Relaxation rate of a birth–death process with self-repressed production

A count n = 0, 1, 2, … rises by one at rate b(n) = 10/(n + 1) (self-repressed production) and falls by one at rate d(n) = 0.1n(n + 3) (recombination with an excess partner). Bound the generator's gap Δ, with no cut-off on n.

Bounds are rounded outwards (lower ones down, upper ones up), and the constant B in Hardy's inequality is rounded up. Percentages come from the printed bounds.

For any observable f, the differences f(n+1) − f(n) decay under a tridiagonal matrix whose row n is −d(n), a(n) = b(n) + d(n+1), −b(n+1). Constants drop out, so its lowest level is Δ. A positive trial vector with successive ratios v(n) gives Chen's Barta-type bound Δ ≥ inf κ(n), κ = a(n) − d(n)/v(n−1) − b(n+1)v(n).
With v = 1, κ = (n³ + 5n² + 8n + 54)/[5(n + 1)(n + 2)], and runs 5.4, 34/15, 49/30, 1.5, 23/15, 1.64, …. Its least value is at n = 3, so Δ ≥ 3/2.

From π(n+1)/π(n) = b(n)/d(n+1), the equilibrium π runs 0.0014, 0.034, 0.17, 0.32, 0.28, 0.14, 0.044, 0.0089, …, with median 3. Hardy's inequality gives Δ ≥ 1/(4B), where B is the largest product of a tail's probability and the resistance Σ1/(πb) between it and the median. From the unrounded π, the largest on each side are 0.2063 × 1.757 for n ≤ 2 and 0.4774 × 1.265 for n ≥ 4. So Δ ≥ 1/(4 × 0.604) ≥ 0.413.

To force κ ≥ x, take p(n) = b(n+1)v(n) from the pivots p(n) = a(n) − x − b(n)d(n)/p(n−1):
n | b | d | a | p at x = 1.61, rounded down | at 1.62, up
0 | 10 | 0 | 10.4 | 8.79 | 8.78
1 | 5 | 0.4 | 6 | 4.162 | 4.153
2 | 10/3 | 1 | 77/15 | 2.722 | 2.711
3 | 2.5 | 1.8 | 5.3 | 2.036 | 2.021
4 | 2 | 2.8 | 6 | 1.639 | 1.61
5 | 5/3 | 4 | 106/15 | 1.389 | 1.306
6 | 10/7 | 5.4 | 59/7 | 1.264 | 0.9018
7 | 1.25 | 7 | 10.05 | – | −1.272
As p(6) ≥ b(7), continue with v = 1. Then κ(7 + j) − 1.61 ≥ (20j³ + 359j² + 1763j + 2368)/[100(j + 8)(j + 9)] ≥ 0, so Δ ≥ 1.61. The pivot −1.272 shows that a finite block has a level at or below 1.62, so Δ ≤ 1.62.

The same two tests, with x optimized:
pivots kept | tail v | Δ ≥ | Δ ≤ | width over the best upper bound | seconds
2 | 1 | 1.49 | 5.59 | 254% | 0.08
3 | 1 | 1.49 | 3.58 | 130% | 0.09
5 | 1 | 1.602 | 1.96 | 22% | 0.08
6 | 1 | 1.6062 | 1.72 | 7.1% | 0.08
8 | 1 | 1.61236 | 1.6163 | 0.24% | 0.07
9 | 1 | 1.61260 | 1.61302 | 0.026% | 0.08
11 | 1 | 1.61263 | 1.61264 | <0.001% | 0.07

So 1.61263 ≤ Δ ≤ 1.61264, a width of under 0.001% of the upper bound. Hardy reaches 26% of that bound, and v = 1 reaches 93%. The test function n has ⟨b⟩/Var n ≈ 2.419/1.493, about 1.00 times that bound (uncertified).